Density-matrix bounds for quartet IrH⁺ as its bond stretches, (9e, 7o)

The bond length is set to r = 1.3, 1.56, 1.9, 2.3, 2.7, 3.1 and 3.9 Å. At each point H is the Coulomb Hamiltonian of 9 electrons in the 7 natural orbitals of a ⁴A₂ CASSCF/def2-SVP (core potential on Ir) solution, with 4 inner orbitals (2 a₁, 1 b₁, 1 b₂) kept full. This finite model is defined by its integrals in double precision, and its lower bounds say nothing about the continuum.

Orbitals at 1.56 Å (C2v labels; main atomic weights):
1 (a₁): σ; H 1s 50%, Ir 5d 37%
2 (b₁), 3 (b₂): Ir 5dπ
4 (a₁), 5 (a₂): Ir 5dδ
6 (a₁): σ on Ir; Ir 5d 48%, Ir 6s 43%
7 (a₁): σ*; Ir 6s 41%, H 1s 40%

E(r) is H's lowest quartet eigenvalue, in millihartree (mEh) from −103.723 hartree. The correlation energy will mean its depth below Φ, the high-spin determinant of these orbitals with most weight in that state. How do the lower bounds hold up along this path, and what do they prove about its shape?

Energy bounds are rounded outwards (lower ones down, upper ones up). The gaps and percentages that follow come from the printed numbers, and are rounded up where marked ≤.

⟨H⟩ is linear in the one- and two-electron density matrices (the moments), so its minimum under conditions that every state obeys is a lower bound, here certified in interval arithmetic. The minimizing moments are called the optimum. With annihilators a, occupations n = a†a and their total N, ⟨B†B⟩ ≥ 0 for any linear combination B of monomials aa (D), a†a† (Q) or a†a (G). For aaa (T1) or a†aa (T2), the three-electron terms cancel in ⟨B†B + BB†⟩ ≥ 0. With S_z = S = 3/2, the sum rules are ⟨X(N↑ − 6)⟩ = ⟨X(N↓ − 3)⟩ = ⟨XS₊⟩ = 0 for X = 1 or a†a.

Full CI gives the trial state Ψ (⁴A₂), which is numerically exact, so the gaps below are the lower bounds' own slack.
r | natural occupations | weight of Φ | correlation energy | E ≤
1.3 Å | 1.97 1.92 1.92 1.08 1.08 1.00 0.03 | 0.90 | 30.2 | 6.636
1.56 Å | 1.94 1.89 1.89 1.11 1.11 1.00 0.06 | 0.86 | 36.9 | −36.451
1.9 Å | 1.88 1.86 1.86 1.14 1.14 1.01 0.11 | 0.80 | 48.3 | −18.757
2.3 Å | 1.83 1.83 1.73 1.16 1.16 1.01 0.27 | 0.69 | 69.5 | 15.724
2.7 Å | 1.83 1.83 1.49 1.17 1.17 1.00 0.51 | 0.54 | 101 | 36.555
3.1 Å | 1.83 1.83 1.28 1.17 1.17 1.00 0.72 | 0.41 | 136 | 44.823
3.9 Å | 1.83 1.83 1.17 1.17 1.09 1.00 0.91 | 0.30 | 188 | 48.713
At 2.7 Å, 3.1 Å and 3.9 Å, Φ is a poor reference. It may lie well above the Hartree–Fock determinant, which would make the relative gaps there look smaller.

Lower bounds, with each gap as a share of the correlation energy:
r | DQ | DQG | DQG+T1 | DQG+T1+T2
1.3 Å | −6.65 (44%) | 6.055 (1.9%) | 6.570 (0.22%) | 6.634 (≤ 0.0067%)
1.56 Å | −52.83 (44%) | −37.585 (3.1%) | −36.581 (0.35%) | −36.456 (0.014%)
1.9 Å | −39.4 (43%) | −21.19 (5.0%) | −19.023 (0.55%) | −18.786 (0.060%)
2.3 Å | −24.6 (58%) | 9.90 (8.4%) | 15.134 (0.85%) | 15.624 (0.14%)
2.7 Å | −37.0 (73%) | 27.03 (9.4%) | 35.189 (1.4%) | 36.394 (0.16%)
3.1 Å | −40.9 (63%) | 33.27 (8.5%) | 42.26 (1.9%) | 44.565 (0.19%)
3.9 Å | −40.4 (47%) | 35.82 (6.9%) | 45.44 (1.7%) | 48.218 (0.26%)
mean seconds | 0.1 | 0.2 | 0.4 | 2.6

Next is the DQG optimum, uncertified. An eigenvalue is the least value of a condition's mean square over B with coefficients of norm 1 (– if above −10⁻⁵). At 1.9 Å, 2.3 Å, 2.7 Å, 3.1 Å and 3.9 Å another quartet is so close that the optimum may resemble a mixture of states.
r | DQG gap | largest difference from Ψ's occupations | T1 eigenvalue | T2 eigenvalue | gap closed by T1
1.3 Å | 0.581 | 0.013 | −0.0069 | −0.013 | 89%
1.56 Å | 1.134 | 0.028 | −0.013 | −0.022 | 89%
1.9 Å | 2.433 | 0.075 | −0.028 | −0.040 | 89%
2.3 Å | 5.824 | 0.19 | −0.062 | −0.092 | 90%
2.7 Å | 9.525 | 0.26 | −0.081 | −0.14 | 86%
3.1 Å | 11.553 | 0.29 | −0.079 | −0.16 | 78%
3.9 Å | 12.893 | 0.32 | −0.065 | −0.17 | 75%

At 1.56 Å, Ψ has the leading weights |2221110⟩ 0.861, |2112210⟩ 0.106, |0221112⟩ 0.020 (digits are occupations of that point's natural orbitals, in order). The DQG optimum violates T1, for example on orbitals 3 [Ir 5dπ] and 4, 5 [Ir 5dδ]. For B = a₅↓a₄↓a₃↓ (braces are anticommutators), {B†, B} = n₃↓n₄↓n₅↓ + (1−n₃↓)(1−n₄↓)(1−n₅↓) = 1 − n₃↓ − n₄↓ − n₅↓ + n₃↓n₄↓ + n₃↓n₅↓ + n₄↓n₅↓ has the rounded mean 0.000 in Ψ, but −0.003 in that optimum. Alone, this inequality gives E ≥ −37.563, closing 1.9% of the gap.

That optimum also violates T2, for example on orbitals 2 [Ir 5dπ], 4 [Ir 5dδ] and 7 [σ*]. Take B₁ = a†₇↑a₄↓a₂↓ and B₂ = a†₇↑a₇↓a₂↓.
rounded mean of | Ψ | DQG
{B₁†, B₁} = n₂↓n₄↓(1−n₇↑) + (1−n₂↓)(1−n₄↓)n₇↑ = n₇↑ + n₂↓n₄↓ − n₂↓n₇↑ − n₄↓n₇↑ | 0.0003 | 0.0137
{B₂†, B₂} = n₂↓(1−n₇↑)n₇↓ + (1−n₂↓)n₇↑(1−n₇↓) | 0.0026 | −0.0009
{B₁†, B₂} = [n₂↓(1−n₇↑) − (1−n₂↓)n₇↑]a†₄↓a₇↓ = (n₂↓ − n₇↑)a†₄↓a₇↓ | −0.0001 | 0.0068
The last column's −0.0009 for B₂ is already impossible, and the cross term makes it worse. For B = B₁ − 2B₂, ⟨B†B + BB†⟩ = 0.0137 − 4×0.0009 − 4×0.0068 = −0.0171, against 0.0111 in Ψ. Alone, this 2×2 block gives E ≥ −37.573, closing 1.1% of the gap.

At 3.9 Å, where the DQG gap is largest in mEh, Ψ has the leading weights |2211111⟩ 0.302, |2211210⟩ 0.299, |2211012⟩ 0.225. The DQG optimum violates T1, for example on orbitals 1, 2 [Ir 5dπ], 3, 4 [Ir 5dδ] and 6 [σ on Ir]. Take B₁ = a₆↓a₄↓a₃↓ and B₂ = a₆↓a₂↓a₁↓.
rounded mean of | Ψ | DQG
{B₁†, B₁} = n₃↓n₄↓n₆↓ + (1−n₃↓)(1−n₄↓)(1−n₆↓) = 1 − n₃↓ − n₄↓ − n₆↓ + n₃↓n₄↓ + n₃↓n₆↓ + n₄↓n₆↓ | 0.714 | 0.184
{B₂†, B₂} = n₁↓n₂↓n₆↓ + (1−n₁↓)(1−n₂↓)(1−n₆↓) | 0.189 | 0.038
{B₁†, B₂} = [n₆↓ + (1−n₆↓)]a†₃↓a†₄↓a₂↓a₁↓ = a†₃↓a†₄↓a₂↓a₁↓ | 0.342 | 0.127
In the last column the cross term's size exceeds the Cauchy–Schwarz limit √(0.184×0.038) = 0.084. For B = B₁ − 2B₂, ⟨B†B + BB†⟩ = 0.184 + 4×0.038 − 4×0.127 = −0.172, against 0.102 in Ψ. Alone, this 2×2 block gives E ≥ 35.94, closing 0.9% of the gap.

That optimum also violates T2, for example on orbitals 1, 2 [Ir 5dπ], 3, 4 [Ir 5dδ], 5 [σ] and 7 [σ*]. Take B₁ = a†₇↑a₂↓a₁↓, B₂ = a†₅↑a₄↓a₃↓ and B₃ = a†₇↑a₄↓a₃↓, with {B₁†, B₂} = 0.
rounded mean of | Ψ | DQG
{B₁†, B₁} = n₁↓n₂↓(1−n₇↑) + (1−n₁↓)(1−n₂↓)n₇↑ = n₇↑ + n₁↓n₂↓ − n₁↓n₇↑ − n₂↓n₇↑ | 0.465 | 0.228
{B₂†, B₂} = n₃↓n₄↓(1−n₅↑) + (1−n₃↓)(1−n₄↓)n₅↑ | 0.497 | 0.108
{B₃†, B₃} = n₃↓n₄↓(1−n₇↑) + (1−n₃↓)(1−n₄↓)n₇↑ | 0.438 | 0.059
{B₁†, B₃} = [(1−n₇↑) + n₇↑]a†₁↓a†₂↓a₄↓a₃↓ = a†₁↓a†₂↓a₄↓a₃↓ | 0.342 | 0.127
{B₂†, B₃} = −[n₃↓n₄↓ − (1−n₃↓)(1−n₄↓)]a†₇↑a₅↑ = (1 − n₃↓ − n₄↓)a†₇↑a₅↑ | −0.243 | −0.074
For B = B₁ − B₂ − 2B₃, the last column gives ⟨B†B + BB†⟩ = 0.228 + 0.108 + 4×0.059 − 4×0.127 − 4×0.074 = −0.232, against 0.374 in Ψ. Alone, this 3×3 block gives E ≥ 35.90, closing 0.6% of the gap.

One point's lower bound and another's upper bound enclose E(3.9 Å) − E(1.56 Å), which the trial energies put at 85.164.
conditions | at least | at most | width over that
DQG | 35.82 − (−36.451) = 72.271 | 48.713 − (−37.585) = 86.298 | 16%
DQG+T1 | 45.44 − (−36.451) = 81.891 | 48.713 − (−36.581) = 85.294 | 4.0%
DQG+T1+T2 | 48.218 − (−36.451) = 84.669 | 48.713 − (−36.456) = 85.169 | 0.59%
DQG proves that 1.56 Å is the lowest of these points in this orbital space, whereas DQ cannot rule out 1.9 Å, 2.7 Å, 3.1 Å or 3.9 Å.